Jaynes–Cummings–Hubbard model on the chain with third neighbours at filling 1

Each site of the infinite chain with third neighbours (short bonds join i to i + 1, and long bonds i to i + 3) holds any number of photons a, and one two-level atom with lowering operator σ, so that n = a†a + σ†σ counts excitations. A site has 2 short bonds and 2 long bonds.
H = −Σ_short K_ij − ½ Σ_long K_ij + Σ u_i, with K_ij = a_i†a_j + h.c. and u = −6σ†σ − 12(a†σ + σ†a).
Bound e, the lowest energy per site at mean density ⟨n⟩ = 1.

Bounds and percentage ranges are rounded outwards (lower ends down, upper ends up). Gaps and other percentages come from the printed numbers.

Anderson's bound writes H as a sum of overlapping cluster Hamiltonians h, each at least its lowest level. A chemical potential handles the density: replacing u by v = u + 9n shifts e by 9. Each h conserves N = Σ n, so small N can be diagonalized (levels at or near the minimum are rounded down, to certified floors). For the tail of large N, h is bounded by a sum of one-site floors, since ±K_ij ≤ n_i + n_j, and a tangent to the lower polariton, −3 − √(9 + 144n), gives u ≥ −49/4 − 4n.
A short bond has h = −K₁₂ + (1/3)(v₁ + v₂). On |σ, σ⟩, |a, σ⟩, |a, a⟩, |aσ, 0⟩, |a², 0⟩ (symmetrized) it is [2, −4√2, 0, 0, 0; −4√2, 4, −4√2, −1, 0; 0, −4√2, 6, 0, −2; 0, −1, 0, 4, −4√2; 0, 0, −2, −4√2, 6]. For N = 0…5 the lowest levels are 0, −2.531, −4.5294, −4.422, −3.992, −3.363. For whole n the floor is (2/3)n − 49/12 ≥ 0.65n − 49/12 on each end, so h ≥ 0.65N − 49/6, which is at least −4.2667 from N = 6 on.
A long bond has 1/2 times the h of a short bond.
So e ≥ −9 − 4.5294 − 2.2647 ≥ −15.795.

Trial states bound e from above. The best Gutzwiller product of one-site states that was found has n = 1. On-site energy −15.369 and hopping 0 give e ≤ −15.369. Products of clusters of 2 sites, holding 1/2 of the short bonds, give −15.418. A pair gas starts from n = 1 everywhere, each site in its lowest state, with energy −15.369. Exciting a bond to the normalized first-order correction to its two sites costs Δ = 10.54, with matrix element τ = 1.016 and 0.5082 on short and long bonds. Let ψ be the square root of a distribution that excites disjoint bonds with weight y² each, y = 0.093 and 0.046. As ψ ≥ 0 and no off-diagonal element of H is positive, other hops can be dropped, and a bond that is excited with probability w adds at most w(Δ − 2τ/y). The monomer–dimer recursion gives w ≥ 0.008363 and 0.002033. With 1 and 1 bonds per site that adds at most −0.118, so e ≤ −15.487. Matrix-product states of bond dimension 2, 4, 8 and 12 give −15.434, −15.497, −15.506 and −15.507.

In the table, a cluster's bonds first have equal weights within a class, each with its share of its ends. Then each u, n and bond gets its own weight. The chemical potential is optimized for every entry. Sectors up to the listed N are certified one by one, on symmetric states, which hold the lowest level by Perron–Frobenius. A star is all the bonds at one site. An asterisk means that the tail's floor is reached, so a higher N could do better. Gaps from the reweighted bounds to −15.507 are relative to T = 0.313, the size of the hopping energy in the matrix-product state.
clusters | sites | N ≤ | states in the largest sector | e ≥ (equal) | e ≥ (reweighted) | gap | seconds
bonds | 2, 2 | 18 | 37 | −15.794 | −15.794 | 92% | 0.2
pairs of adjacent bonds of one class | 3, 3 | 12 | 301 | −15.678 | −15.654 | 47% | 1
4-rings | 4, 4 | 12 | 2348 | −15.616 | −15.615 | 35% | 1
4 consecutive sites | 4 | 12 | 2348 | −15.618 | −15.615 | 35% | 0.7
stars | 5 | 23 | 102460 | −15.581 | −15.557* | 16% | 86
5 consecutive sites | 5 | 15 | 34614 | −15.574 | −15.567 | 19% | 6

For the stars, leaving the weights of n or of u unoptimized gives −15.571 or −15.581. With all weights free, also making equivalent sites agree on every P(n) up to n = 4 gives −15.552. Thus −15.552 ≤ e ≤ −15.507, and the Gutzwiller bound is too high by 44% to 59% of T.

With the hopping scaled by s, using reweighted 4-rings:
s | e ≥ | Gutzwiller e ≤
1/4 | −15.384 | −15.369
1/2 | −15.427 | −15.369
3/4 | −15.502 | −15.369
5/4 | −15.772 | −15.400
3/2 | −15.979 | −15.564
2 | −16.544 | −16.144
As e is concave in s, the true hopping energy at s = 1 is at least (−15.979 + 15.507)/0.5 = −0.944 and at most (−15.507 + 15.384)/0.75 = −0.164.